Vibrational levels v = 0 to 5 of ²⁰⁹Bi³¹P

The ¹Σ⁺ state of ²⁰⁹Bi³¹P, not rotating, is modelled in cm⁻¹ on the whole line by

H = −1.225 d²/dx² + V, V = 39720y² − 700y³ − 2200y⁴ − 900y⁵ + 4800y⁶, y = 1 − e⁻ˣ < 1.

Here x = 1.4(r − 2.318) for a bond length r in Å, and the reduced mass 26.976 u gives the kinetic coefficient K = 1.225. V was fitted to CCSD(T)/def2-TZVPP energies from 2.06 to 2.60 Å (rms error 0.8 cm⁻¹ about its unrounded minimum) and made to keep a single well outside that range; the rounded numbers define H.

Enclose the eigenvalues E₀ < … < E₅. Could a single Morse curve have these 6 levels? All claims are about this model, not about experiment.

Bounds, including derived ones and any figure marked "at least", are rounded outwards (lower ones down, upper ones up). Unless stated otherwise, widths and differences come from the printed numbers.

A lower bound on E₅ from a trial function needs one on E₆ first. The Morse curve M = 38990(y − 0.0005)² − 1 lies under V, since V − M ≈ 0.9903 + 38.99y + 730y² − 700y³ − 2200y⁴ − 900y⁵ + 4800y⁶ is never negative for y ≤ 1 (Sturm's theorem). Its levels, 436.8753(v + ½) − 1.225(v + ½)² − 1, are lower bounds by the min–max principle: E₀ ≥ 217.1, E₁ ≥ 651.5, E₂ ≥ 1083.5, E₃ ≥ 1513.0, E₄ ≥ 1940.1, E₅ ≥ 2364.7 and E₆ ≥ 2786.9.

As trial functions take φ_v = exp(−(179.24 − v)x − 179.8e⁻ˣ) L_v^(358.48 − 2v)(359.6e⁻ˣ), with L a Laguerre polynomial. They are the eigenfunctions of a Morse curve close to 39602(y − 0.000334)², and their mean energies ε and variances σ² are rational. Kato's inequalities, ε − σ²/(β − ε) ≤ E_v ≤ ε + σ²/(ε − α) for E_(v−1) ≤ α < ε < β ≤ E_(v+1), pass each level's best bound so far to its neighbour. Going down, the first step is 2385.58046 − 7.6291/(2786.9 − 2385.58046) for E₅. Going up from E₀ ≤ 220.2252, the first step is 658.67841 + 2.916/438.45321 for E₁.

v | ε | σ² | lower | upper
0 | 220.22516 | 1.371 | 220.2220 | 220.2252
1 | 658.67841 | 2.916 | 658.6717 | 658.6851
2 | 1094.42940 | 2.854 | 1094.4228 | 1094.4360
3 | 1527.48939 | 2.474 | 1527.4836 | 1527.4951
4 | 1957.86944 | 3.422 | 1957.8614 | 1957.8774
5 | 2385.58046 | 7.6291 | 2385.5614 | 2385.5983

Lehmann's method uses all functions at once: if (H − λ)(H − 2786.9) is negative on a j-dimensional space, at least j levels lie between λ and 2786.9, and as at most 6 lie below that, E_(6−j) > λ. Take exp(−(174.24 + k)x − 179.8e⁻ˣ) for k = 0, …, N − 1, which span φ₀ to φ₅ at N = 6. With Ritz values from above, the widths, in parts per million of the fundamental (438.5 cm⁻¹), are as follows. The first row is the table above, and the others are taken before rounding. Only the first row's time includes optimizing the exponents.

functions | E₀ | E₁ | E₂ | E₃ | E₄ | E₅ | time
one each | 7.3 | 31 | 30 | 26 | 36 | 84 | 700 ms
N = 6 | <0.001 | <0.001 | 0.014 | 2.8 | 7.6 | 37 | 9 ms
N = 10 | <0.001 | <0.001 | <0.001 | <0.001 | 0.0045 | 0.37 | 10 ms
N = 14 | <0.001 | <0.001 | <0.001 | <0.001 | <0.001 | <0.001 | 10 ms

For v = 2 and 3, ε is provably below E_v (by up to 0.00077), so the mean alone would have been a false upper bound. The best of these enclosures for ²⁰⁹Bi³¹P, rounded outwards, are:

v | E_v | E_v − 2E_(v−1) + E_(v−2)
0 | [220.22222, 220.22223] | –
1 | [658.67793, 658.67794] | –
2 | [1094.43017, 1094.43018] | [−2.70349, −2.70345]
3 | [1527.48968, 1527.48969] | [−2.69275, −2.69271]
4 | [1957.86712, 1957.86713] | [−2.68209, −2.68205]
5 | [2385.57304, 2385.57305] | [−2.67154, −2.67150]

A Morse spectrum has equal second differences, so these levels are not one. Extrapolating it from the lowest three gives 10E₂ − 15E₁ + 6E₀ for v = 5. That lies in [2385.46592, 2385.46623], and is too low by at least 0.10 cm⁻¹.

Gaps and ratios use the printed bounds unless stated. Intermediate decimals and uncertified values are each rounded from full precision.